Enclosing the natural occupation numbers of AsH⁺

AsH⁺ has a bond of 1.54 Å, with z pointing from As to H. Ĥ is the Coulomb Hamiltonian of 5 electrons (28 more are frozen) in 12 orbitals: 7σ² 8σ² 4π¹ of Hartree–Fock (ROHF) in cc-pVTZ, and the 9 virtual combinations with the largest summed exchange integrals with them. Its rounded integrals define a finite-basis problem, not the continuum one. Energies are in mEh, with totals counted from E(ROHF) = −2234.463 Eh. The spin-averaged Fock levels are 7σ −1057 (82% on As), 8σ −734 (68% on As), 4π −446/6, 9σ 330, 5π 610/1072, 2δ 669, 10σ 848, 6π 988, 7π 1470 and 11σ 1586. Percentages are uncertified weights of orbitals on atoms and, below, of vectors in excitations i → a of the ROHF determinant (only the largest are listed).

ψ is the lowest of 2184 ²B₁ states (in C₂v), and n₁ ≥ … ≥ n₁₂ are the eigenvalues of its spin-summed one-electron density matrix. Given sharp floors L under its energy and β under the next level, bound them from the energies E and occupations of trial states φ: Ritz vectors in the Hartree–Fock determinant's Krylov spaces. Bounds are rounded outwards. Widths are taken from the printed bounds; other table entries, intermediate steps and diagnostics use unrounded values.

As an exception, sums of occupations come from their rounded bounds. The margin (±) from Weyl's inequality is rounded up.

The second ²B₁ level (89% 8σ → 9σ), rounded down, is β = 591. A verified Cholesky factorization of Ĥ − β plus a rank-one term proves that only ψ lies below it (this step needs the whole matrix, and is not timed below). A converged Temple bound gives L ≈ −66.991. By Eckart, the angle between φ and ψ has sin²θ ≤ (E − L)/(β − L). Half of any orbital's occupation is a probability, sin²α, and no measurement separates two states by more than their angle, so α moves by at most θ. By min–max this holds for each n_k.

Krylov 4 lies 0.62586 above L, so θ ≤ arcsin √(0.62586/657.991) ≈ 0.03085. Its n₄ = 0.0192 has α = 0.0981, so ψ's lies between 2 sin²(0.0981 − θ) and 2 sin²(0.0981 + θ), in [0.009, 0.034]. Its n₂ = 1.9669 has α = 1.4419, so ψ's lies between 2 sin²(1.4419 − θ) and 2 sin²(1.4419 + θ), in [1.949, 1.981]. Weyl's inequality with the trace distance gives only n₄ = 0.0192 ± 0.0617, which does not even prove it positive. The last column divides by the uncertified true n₄ = 0.0218.
φ | dimension | ms to find φ | E − L | θ ≤ | true θ (uncertified) | n₂ of φ | of ψ | n₄ of φ | of ψ | width/n₄
ROHF | 1 | <0.1 | 67.0 | 0.325 | 0.19 | 2 | [1.796, 2] | 0 | [0, 0.204] | 9.4
Krylov 2 | 2 | 8 | 10.2 | 0.125 | 0.081 | 1.9761 | [1.892, 2] | 0.0100 | [0, 0.076] | 3.5
Krylov 4 | 4 | 17 | 0.626 | 0.0309 | 0.021 | 1.9669 | [1.949, 1.981] | 0.0192 | [0.009, 0.034] | 1.1
Krylov 6 | 6 | 25 | 0.0697 | 0.0103 | 0.0071 | 1.9636 | [1.957, 1.969] | 0.0208 | [0.0168, 0.0252] | 0.39
Krylov 8 | 8 | 33 | 0.00795 | 0.00348 | 0.0024 | 1.9629 | [1.9609, 1.9648] | 0.0216 | [0.0201, 0.0231] | 0.14
Krylov 12 | 12 | 49 | 0.000104 | 0.000398 | 0.00026 | 1.9627 | [1.96250, 1.96294] | 0.0218 | [0.02165, 0.02199] | 0.016

With Krylov 12's θ ≤ 0.000398, the largest occupations are:
occupation | φ's natural orbital | in φ | α | in ψ
n₁ | 75% 7σ | 1.97532 | 1.45947 | [1.97513, 1.97550]
n₂ | 75% 8σ | 1.96272 | 1.43384 | [1.96250, 1.96294]
n₃ | 100% 4π | 0.99577 | 0.78328 | [0.9949, 0.9966]
n₄ | 99% 4π | 0.02182 | 0.10463 | [0.02165, 0.02199]
n₅ | 98% 9σ | 0.01928 | 0.09835 | [0.01913, 0.01945]
n₆ | 97% 5π | 0.00681 | 0.05837 | [0.00671, 0.00690]
n₇ | 98% 10σ | 0.00624 | 0.05587 | [0.00614, 0.00633]
n₈ | 100% 2δ | 0.00417 | 0.04569 | [0.00410, 0.00425]
n₉ | 99% 5π | 0.00370 | 0.04303 | [0.00363, 0.00377]
n₁₀ | 100% 11σ | 0.00179 | 0.02993 | [0.001744, 0.001840]
n₁₁ | 98% 7π | 0.00137 | 0.02617 | [0.001328, 0.001412]

The weak occupations, from n₄ on and including those not shown, add up to [0.0654, 0.0670], while 5 less the others gives [0.0649, 0.0675]. Between 0.02 and 1.98, a common rule for choosing active orbitals, lie n₁ to n₄, and provably no others. Lowering L by 0.1 would widen n₄ to [0.016, 0.028], by 1 to [0.008, 0.041] and by 10 to [0, 0.102].

Varying As–H, with new orbitals, Krylov 12 gives:
As–H | E − L | β − L | θ ≤ | n₂ of φ | of ψ | n₄ of φ | of ψ
1.30 Å | 0.000256 | 810 | 0.000563 | 1.9637 (8σ) | [1.96337, 1.96398] | 0.0224 (4π) | [0.02214, 0.02262]
1.54 Å | 0.000104 | 658 | 0.000398 | 1.9627 (8σ) | [1.96250, 1.96294] | 0.0218 (4π) | [0.02165, 0.02199]
1.80 Å | 0.000228 | 485 | 0.000686 | 1.9578 (8σ) | [1.95736, 1.95816] | 0.0299 (9σ) | [0.02960, 0.03027]

So n₄ is lower at 1.54 Å than at any other value shown.